Whole electrons as constraints: NCl⁺ as its bond stretches, (7e, 6o)

The bond length is set to r = 1.5, 3, 3.7 and 4.8 Å. At each point H is the Coulomb Hamiltonian of 7 electrons in the 6 active orbitals of a ²B₂ CASSCF/def2-SVP solution, with 8 inner orbitals (6 a₁, 1 b₁, 1 b₂) kept full. This finite model is defined by its integrals in double precision, and its lower bounds say nothing about the continuum.

The active orbitals are rotated to diagonalize their Löwdin population on one side of the bond, A (N), assigned to A if that exceeds ½, and made natural within each side. At 4.8 Å, A has orbitals 1, 2 and 3 of these (C2v labels):
1 (b₁): N 2pπ
2 (b₂): N 2pπ
3 (a₁): N 2pσ
4 (b₂): Cl 3pπ
5 (a₁): Cl 3pσ
6 (b₁): Cl 3pπ

E(r) is H's lowest doublet eigenvalue, in millihartree (mEh) from −513.332 hartree, and the stretching energy is E(4.8 Å) − E(1.5 Å). Do the density-matrix lower bounds share out fractions of an electron, and what does it buy to forbid that?

Energy bounds are rounded outwards (lower ones down, upper ones up). The gaps and percentages that follow come from the printed numbers, and are rounded up where marked ≤.

⟨H⟩ is linear in the one- and two-electron density matrices (the moments), so its minimum under conditions that every state obeys is a lower bound, here certified in interval arithmetic. The minimizing moments are called the optimum. With annihilators a, occupations n = a†a and their total N, ⟨B†B⟩ ≥ 0 for any linear combination B of monomials aa (D), a†a† (Q) or a†a (G). For aaa (T1) or a†aa (T2), the three-electron terms cancel in ⟨B†B + BB†⟩ ≥ 0. With S_z = S = 1/2, the sum rules are ⟨X(N↑ − 4)⟩ = ⟨X(N↓ − 3)⟩ = ⟨XS₊⟩ = 0 for X = 1 or a†a.

A count K, meaning a sum of occupations with integer coefficients, has integer eigenvalues, so ⟨(K − j)(K − j − 1)⟩ ≥ 0 for every whole j. This cut is linear in the moments. It says that if ⟨K⟩ has the fractional part f, then K's variance is at least f(1 − f), where G only asks for 0.

Full CI gives a numerically exact trial state Ψ, and a stretching energy of 116.878 mEh. Each lower bound below is followed by its gap to the trial energy, as a share of that. N_A counts the active electrons on A, and is listed by its mean and variance (rounded and uncertified). A ! marks a variance that no state could have.
r | E ≤ | N_A in Ψ | E ≥ by DQG | its N_A | E ≥ by DQG+T1+T2 | its N_A
1.5 Å | 0.054 | 2.903, 0.585 | −4.52 (3.9%) | 2.909, 0.557 | −0.427 (0.41%) | 2.903, 0.580
3 Å | 108.954 | 2.952, 0.051 | 86.9 (19%) | 2.751, 0.029 ! | 93.37 (13%) | 2.753, 0.028 !
3.7 Å | 115.480 | 2.996, 0.005 | 86.8 (25%) | 2.731, 0.002 ! | 91.9 (20%) | 2.722, 0.003 !
4.8 Å | 116.932 | 3.000, 0.000 | 80.9 (31%) | 2.710, 0.000 ! | 85.7 (27%) | 2.697, 0.001 !
So at 4.8 Å, DQG and DQG+T1+T2 share the charge between the sides as no state or mixture of states could.

At 4.8 Å, Ψ has the leading weights |111211⟩ 1.00 (digits are occupations), and the mean occupations 1.00, 1.00, 1.00, 2.00, 1.00, 1.00. The DQG optimum has 0.85, 0.86, 1.00, 2.00, 1.15, 1.14. A search over coefficients 0 and ±1 now adds, at first one at a time, cuts that are violated by over 0.001 (n with no arrow counts both spins). Each line describes the optimum under the cuts above it, only the first few are shown, and a sum marked ≈ was taken before rounding. From DQG, each line's cut is the best of up to six tried, except an opening one for N_A.

From DQG, where E ≥ 80.9:
K = N_A = n₁ + n₂ + n₃ has the mean 0.850 + 0.863 + 0.996 ≈ 2.710 and, from its terms' variances and covariances, the variance 0.127 + 0.118 + 0.004 + 2(−0.121 − 0.007 + 0.003) ≈ 0.000, below 0.710×0.290 = 0.206 (in Ψ, 3.000 and 0.000). Imposing ⟨(K − 2)(K − 3)⟩ ≥ 0 gives E ≥ 116.928, with 99.99% of the gap closed.

From DQG+T1+T2, where E ≥ 85.7:
K = N_A = n₁ + n₂ + n₃ has the mean 2.697 and the variance 0.001, below 0.697×0.303 = 0.211 (in Ψ, 3.000 and 0.000). Imposing ⟨(K − 2)(K − 3)⟩ ≥ 0 gives E ≥ 116.930, with 99.99% of the gap closed.

At 3 Å, the orbitals are 1 [N 2pπ, b₂], 2 [N 2pπ, b₁], 3 [N 2pσ, a₁], 4 [Cl 3pπ, b₂], 5 [Cl 3pσ, a₁] and 6 [Cl 3pπ, b₁], with the first 3 on A. Ψ has the leading weights |111211⟩ 0.947, |110221⟩ 0.049, |112201⟩ 0.0021, |101212⟩ 0.0012, and the mean occupations 1.00, 1.00, 0.95, 2.00, 1.05, 1.00. The DQG optimum has 0.95, 0.92, 0.88, 1.85, 1.18, 1.22.

From DQG, where E ≥ 86.9:
K = N_A = n₁ + n₂ + n₃ has the mean 0.946 + 0.922 + 0.883 ≈ 2.751 and, from its terms' variances and covariances, the variance 0.052 + 0.072 + 0.107 + 2(−0.023 − 0.029 − 0.049) ≈ 0.029, below 0.751×0.249 = 0.187 (in Ψ, 2.952 and 0.051). Imposing ⟨(K − 2)(K − 3)⟩ ≥ 0 gives E ≥ 104.75, with 81% of the gap closed.
K = n₃ + n₅ has the mean 2.0161 and the variance 0.0073, below 0.0161×0.9839 = 0.0158 (in Ψ, 2.0000 and 0.0001). Imposing ⟨(K − 2)(K − 3)⟩ ≥ 0 gains next to nothing.

From DQG+T1+T2, where E ≥ 93.37:
K = N_A = n₁ + n₂ + n₃ has the mean 2.753 and the variance 0.028, below 0.753×0.247 = 0.186 (in Ψ, 2.952 and 0.051). Imposing ⟨(K − 2)(K − 3)⟩ ≥ 0 gives E ≥ 107.482, with 91% of the gap closed.
K = n₁ + n₂ + n₃↑ has the mean 2.7043 and the variance 0.2058, below 0.7043×0.2957 = 0.2083 (in Ψ, 2.7197 and 0.2024). Imposing ⟨(K − 2)(K − 3)⟩ ≥ 0 gives E ≥ 107.517, with 91% of the gap closed so far.

The lower bounds after up to 28 such cuts each (at most 12 a round), with the share of each gap that the cut for N_A alone closes, and that all of them close (– if the search found none violated by over 0.001 at the start, or there was no gap):
r | DQG and cuts | N_A alone | all cuts | DQG+T1+T2 and cuts | N_A alone | all cuts
1.5 Å | −4.45 (3.9%) | – | 1.5% | −0.427 (0.41%) | – | –
3 Å | 104.82 (3.5%) | 81% (E ≥ 104.75) | 81% | 107.517 (1.2%) | 91% (E ≥ 107.482) | 91%
3.7 Å | 115.082 (0.34%) | 99% (E ≥ 115.080) | 99% | 115.349 (0.11%) | 99.4% (E ≥ 115.349) | 99.4%
4.8 Å | 116.928 (0.0034%) | 99.99% (E ≥ 116.928) | 99.99% | 116.930 (≤ 0.0018%) | 99.99% (E ≥ 116.930) | 99.99%

At 4.8 Å, DQG with cuts (0.4 s, the whole search included) is tighter than DQG+T1+T2 without (1.3 s). In this orbital space the stretching energy is at least 80.9 − 0.054 = 80.846 mEh by DQG, and at least 116.930 − 0.054 = 116.876 by DQG+T1+T2 and cuts.